Closed walks for free fermions on a graph of six sites and eleven bonds

Each site has one fermion mode, and the number of particles is free. Enclose the lowest eigenvalue E₀ of
  (a) H = (−2c₁†c₂ − c₁†c₃ − 2c₁†c₄ − c₁†c₅ − 2c₂†c₄ − 2c₂†c₆ − c₃†c₄ − 2c₃†c₅ − 2c₃†c₆ − c₄†c₅ − 2c₅†c₆ + h.c.)
  (b) H = (−c₁†c₂ − c₁†c₃ − c₁†c₄ − c₁†c₅ − c₂†c₄ − c₂†c₆ − c₃†c₄ − c₃†c₅ − c₃†c₆ − c₄†c₅ − c₅†c₆ + h.c.) + c₁†c₁ − c₂†c₂ + c₃†c₃ + c₄†c₄ + c₅†c₅ − c₆†c₆
  (c) H = (−c₁†c₂ + c₁†c₃ − c₁†c₄ + c₁†c₅ − c₂†c₄ − c₂†c₆ + c₃†c₄ − c₃†c₅ − c₃†c₆ + c₄†c₅ − c₅†c₆ + h.c.)

Bounds, including intermediate ones, are rounded outwards (lower ones down, upper ones up). Percentages come from the rounded numbers as printed.

(a) Let T be the one-particle matrix. Filling its negative levels gives E₀ = (tr T − S)/2, with S = tr |T|. S is bounded through the traces of powers of T, which are sums over closed walks. Here tr T = 0. Applied to each site's unit vector, T, T² and T³ give
  site 1 (and 3, 4, 5, in another order): (0, −2, −1, −2, −1, 0), (10, 4, 4, 6, 4, 8), (−28, −48, −40, −36, −40, −24)
  site 2 (and 6): (−2, 0, 0, −2, 0, −2), (4, 12, 8, 4, 8, 0), (−48, −16, −24, −48, −24, −56)
Their squared norms add up to tr T² = 4·10 + 2·12 = 64, tr T⁴ = 4·248 + 2·304 = 1600 and tr T⁶ = 4·8160 + 2·9152 = 50944. By Hölder's inequality, √((tr T²)³/tr T⁴) ≤ S ≤ √(n tr T²) for n sites. That is √(64³/1600) ≤ S ≤ √(6·64), or 12.8 ≤ S ≤ 19.5960.

By the rows' sums of absolute values, every level has a size x between 0 and 6. Sum over the levels a polynomial that is nonnegative there, and whose only odd power is x:
  (x − 2)²(6 − x)(x + 10) = −x⁴ + 72x² − 256x + 240, so S ≤ (−1600 + 72·64 + 240·6)/256 = 139/8 = 17.375
  (x² − 8x + 12)²(x² + 16x + 76) = x⁶ − 92x⁴ + 3760x² − 12288x + 10944, so S ≤ (50944 − 92·1600 + 3760·64 + 10944·6)/12288 = 547/32 ≤ 17.0938
  x(x − 3)²(6 − x)(2x² + 24x + 81) = −2x⁶ + 117x⁴ − 2349x² + 4374x, so S ≥ (2·50944 − 117·1600 + 2349·64)/4374 ≥ 14.8660
Finally, E₀ = −S/2.

Hence −8.5469 ≤ E₀ ≤ −7.4330, a gap of 15% of the upper bound's depth below the spectrum's mean (at 0). Numerically (uncertified) E₀ ≈ −8.0000, so the upper bound has 51% of the slack.

(b) Here tr T = 2. Applied to each site's unit vector, T, T² and T³ give
  site 1 (and 3, 4, 5): (1, −1, −1, −1, −1, 0), (5, 1, 0, 1, 0, 3), (3, −10, −9, −5, −9, −4)
  site 2 (and 6): (−1, −1, 0, −1, 0, −1), (1, 4, 3, 1, 3, 2), (−10, −8, −4, −10, −4, −12)
So tr T² = 4·5 + 2·4 = 28, tr T⁴ = 4·36 + 2·40 = 224 and tr T⁶ = 4·312 + 2·440 = 2128. By Hölder's inequality, √(28³/224) ≤ S ≤ √(6·28), or 9.8994 ≤ S ≤ 12.9615.

Now x ≤ 5:
  (x − 2)²(5 − x)(x + 9) = −x⁴ + 57x² − 196x + 180, so S ≤ (−224 + 57·28 + 180·6)/196 = 613/49 ≤ 12.5103
  (x² − 5x + 5)²(x² + 10x + 30) = x⁶ − 35x⁴ + 575x² − 1250x + 750, so S ≤ (2128 − 35·224 + 575·28 + 750·6)/1250 = 11.9104
  x(2x − 5)²(5 − x)(8x² + 80x + 225) = −32x⁶ + 1300x⁴ − 18125x² + 28125x, so S ≥ (32·2128 − 1300·224 + 18125·28)/28125 ≥ 10.1118
Finally, E₀ = (2 − S)/2.

Hence −4.9552 ≤ E₀ ≤ −4.0559, a gap of 18% of the upper bound's depth below the spectrum's mean (at 1). Numerically E₀ ≈ −4.7321, so the upper bound has 75% of the slack.

(c) Here tr T = 0. Applied to each site's unit vector, T, T² and T³ give
  site 1 (and 3, 4, 5): (0, −1, 1, −1, 1, 0), (4, 1, −2, 3, −2, −1), (−8, −6, 10, −9, 10, 3)
  site 2 (and 6): (−1, 0, 0, −1, 0, −1), (1, 3, −1, 1, −1, 0), (−6, −2, 3, −6, 3, −1)
So tr T² = 4·4 + 2·3 = 22, tr T⁴ = 4·35 + 2·13 = 166 and tr T⁶ = 4·390 + 2·95 = 1750. By Hölder's inequality, √(22³/166) ≤ S ≤ √(6·22), or 8.0090 ≤ S ≤ 11.4892.

Now x ≤ 4:
  (2x − 3)²(4 − x)(x + 7) = −4x⁴ + 139x² − 363x + 252, so S ≤ (−4·166 + 139·22 + 252·6)/363 = 1302/121 ≤ 10.7604
  (x² − 5x + 5)²(x² + 10x + 30) = x⁶ − 35x⁴ + 575x² − 1250x + 750, so S ≤ (1750 − 35·166 + 575·22 + 750·6)/1250 = 10.472
  x(x − 2)²(4 − x)(x² + 8x + 18) = −x⁶ + 26x⁴ − 232x² + 288x, so S ≥ (1750 − 26·166 + 232·22)/288 = 141/16 = 8.8125
Finally, E₀ = −S/2.

Hence −5.236 ≤ E₀ ≤ −4.4062, a gap of 19% of the upper bound's depth below the spectrum's mean (at 0). Numerically E₀ ≈ −5.1815, so the upper bound has 93% of the slack.